Weighted clusters for the SU(3) Heisenberg model on a bond-depleted kagome lattice, J = (1, 1, 1)

SU(3) spins, each with three colours, sit on an infinite kagome lattice with 1/6 of its bonds removed. Its 2D cell has six sites (A1, A2, B1, B2, C1, C2), and B2(1,0) is B2 shifted by (1,0) cells. Each cell's ten bonds form three symmetry classes:
class 1, J₁ = 1: A1–B1, A1–B2, A2–B1, A2–B2(1,0) (making chains)
class 2, J₂ = 1: A1–C1, A1–C2, A2–C1(1,1), A2–C2(0,1) (making chains)
class 3, J₃ = 1: B1–B2, B1–B2(1,0) (making chains)
H = Σ J Pᵢⱼ counts each bond once. Pᵢⱼ swaps two sites' colours. Bound the ground-state energy per site, e.

Bounds are rounded outwards (lower ones down, upper ones up). Unless stated otherwise, gaps and percentages come from the printed numbers.

Let p₁, p₂, p₃ be the means of ⟨P⟩ over each class. Then e = (2/3)p₁ + (2/3)p₂ + (1/3)p₃. The contents of Young diagrams with at most three rows show p₁ + 2p₂ ≥ −2 on a three-arm star (A1, B1, C1, C2), p₁ + 2p₃ ≥ −2 on a three-arm star (B1, A1, B2, B2(1,0)) and 2p₁ + 2p₂ ≥ −2 on a four-arm star (A1, B1, B2, C1, C2). Multiplying by 1/6, 1/6 and 1/6 and summing gives e ≥ −1.0000.

Any state bounds e from above. These repeat a unit along the given cell vectors, perhaps with commuting or disjoint gates on top, so that interval arithmetic can evaluate them on the infinite lattice.
optimized unit | repeated by | e ≤
six unentangled spins | (1,0) (0,1) | 10⁻⁶
one 9-site and one 3-site cluster | (2,0) (0,1) | −0.6103
one 9-site and one 3-site cluster joined by four 3-site gates | (2,0) (0,1) | −0.6189

For Anderson's cluster bound, spread one cell's total couplings, 4 for p₁, 4 for p₂ and 2 for p₃, over the matching terms in a cluster, to make an operator W. Averaged over its symmetry copies, ⟨W⟩ = 6e in the ground state, so e ≥ λ/6 for its lowest eigenvalue λ. The weights can be tuned, and other terms added with weights that cancel over equivalent places, since neither changes that average. These are five of 38 clusters tried with tuned weights, each the best trade-off of bound and simplicity in its size range, except IV, picked as a weaker contrast:
I, a class-1 bond with four of its five neighbours: A1, B1, B2, C2, B2(1,0), C1
II, a class-1 bond with its five neighbours and one further site: A1, B1, B2, B2(1,0), A2, C2, C1, A2(0,−1)
III, a class-1 bond with its five neighbours and two further sites: A1, B1, B2, B2(1,0), A2, C2, C1, A2(−1,0), A2(0,−1)
IV, C1 with its two neighbours and six further sites: C1, A1, A2(−1,−1), B2, B2(0,−1), B1, B1(−1,−1), C2, C2(−1,0)
V, A1 with its four neighbours and six further sites: A1, B1, B2, C1, C2, B1(−1,0), B2(1,0), A2, A2(−1,0), A2(0,−1), A2(−1,−1)

The table has certified lower bounds on e, with the number of free weights in brackets. The gap is from a row's best bound to the best trial state's energy, relative to 1.1745, that state's depth below the infinite-temperature energy 5/9.
cluster | sites | bonds by class | equal weights | tuned weights | added pair terms | added three-site terms | gap | seconds
I | 6 | 2+2+2 | −0.9390 | −0.9047 (3) | −0.9046 (5) | −0.9045 (9) | 24% | 0.3
II | 8 | 4+3+2 | −1.0433 | −0.8466 (6) | −0.8411 (10) | −0.8371 (19) | 19% | 0.9
III | 9 | 5+3+2 | −1.0451 | −0.8432 (7) | −0.8334 (15) | −0.8299 (36) | 18% | 2
IV | 9 | 4+4+2 | −0.9957 | −0.9952 (2) | −0.9937 (4) | −0.9937 (8) | 32% | 0.7
V | 11 | 6+4+3 | −1.1366 | −0.8179 (4) | −0.8140 (7) | not run | 17% | 8
On V, tuned weights close 62% of the gap from −1.1366 and added pair terms 0.75%. The 8 sites of II beat the 9 of IV by 0.1566.

Number the sites of V from 1 to 11. Each row's terms share its weight evenly.
for | terms | equal weight | mean in a ground state of that W | tuned weight
p₁ | 1–2, 1–3 | 4/3 | 0.012 | 3.46
p₁ | 2–8, 3–9 | 4/3 | −0.914 | 0.63
p₁ | 6–9, 7–8 | 4/3 | −1.000 | −0.09
p₂ | 1–4, 1–5 | 2 | −0.604 | 3.48
p₂ | 4–11, 5–10 | 2 | −0.937 | 0.52
p₃ | 2–3 | 2/3 | 0.027 | 0.85
p₃ | 2–7, 3–6 | 4/3 | −0.914 | 1.15
Equal weights let p₁ be −1.000 on 6–9 but 0.012 on the equivalent 1–2. Tuning gives these two terms the weights −0.045 and 1.7, and both means become −0.385 in a mixture of the tuned W's lowest states. For the Young diagrams [4,4,3], [5,3,3], [6,3,2], [5,4,2], [7,2,2], W's lowest levels are −4.9068, −4.9068, −4.8316, −4.8278, −4.7424, and no other sector goes below the least of them. With these rounded weights, interval Cholesky factorization proves W ≥ −4.9069, so e ≥ −0.8179.

That optimum still tells apart operators that the lattice makes equivalent. Added terms equalize the sets (a), (b) and (c) in turn.
set | added terms | mean just before its turn | weight
(a) | P on 1–6, 1–7 | 0.548 | 0.04
(a) | P on 2–9, 3–8 | 0.426 | −0.04
(b) | P on 2–10, 3–11 | 0.362 | 0.06
(b) | P on 6–11, 7–10 | 0.181 | −0.06
(c) | P on 8–9 | −0.016 | 0.04
(c) | P on 10–11 | −0.268 | −0.04
The seven earlier weights are now 3.38, 0.75, −0.13, 3.48, 0.52, 0.9, 1.1. With this rounding, W ≥ −4.8840, so e ≥ −0.8140, a gain of 0.0039. With unrounded weights, the three steps bring 60%, 24% and 16% of the gain.

So −0.8140 ≤ e ≤ −0.6189, which is 0.6189 to 0.8140 below the unentangled state's 0.
uncertified mean | optimum of cluster V | best trial state | difference × coefficient in e
p₁ | −0.3802 | −0.2487 | 0.0877
p₂ | −0.5759 | −0.4768 | 0.0661
p₃ | −0.5296 | −0.4060 | 0.0412
The last column adds up to 0.1950, which differs from cluster V's gap of 0.1951 owing to rounding.

Retuning cluster III, without added terms, at other values of J₂ gives these bounds, beside its uncertified means:
J₂ | e ≥ | p₁ | p₂ | p₃
0.25 | −0.5787 | −0.57 | −0.36 | −0.41
0.5 | −0.6522 | −0.48 | −0.50 | −0.50
0.75 | −0.7424 | −0.39 | −0.58 | −0.58
1.25 | −0.9511 | −0.24 | −0.66 | −0.71
1.5 | −1.0638 | −0.19 | −0.69 | −0.75
2 | −1.2985 | −0.10 | −0.72 | −0.82
Used as a trial state at another J₂, the original ground state has energy e + ((2/3)p₂)(J₂ − 1), which can't be below that row's bound. Since e ≤ −0.6189, J₂ = 0.25 gives p₂ ≤ (−0.5787 + 0.6189)/(−0.5) ≤ −0.080.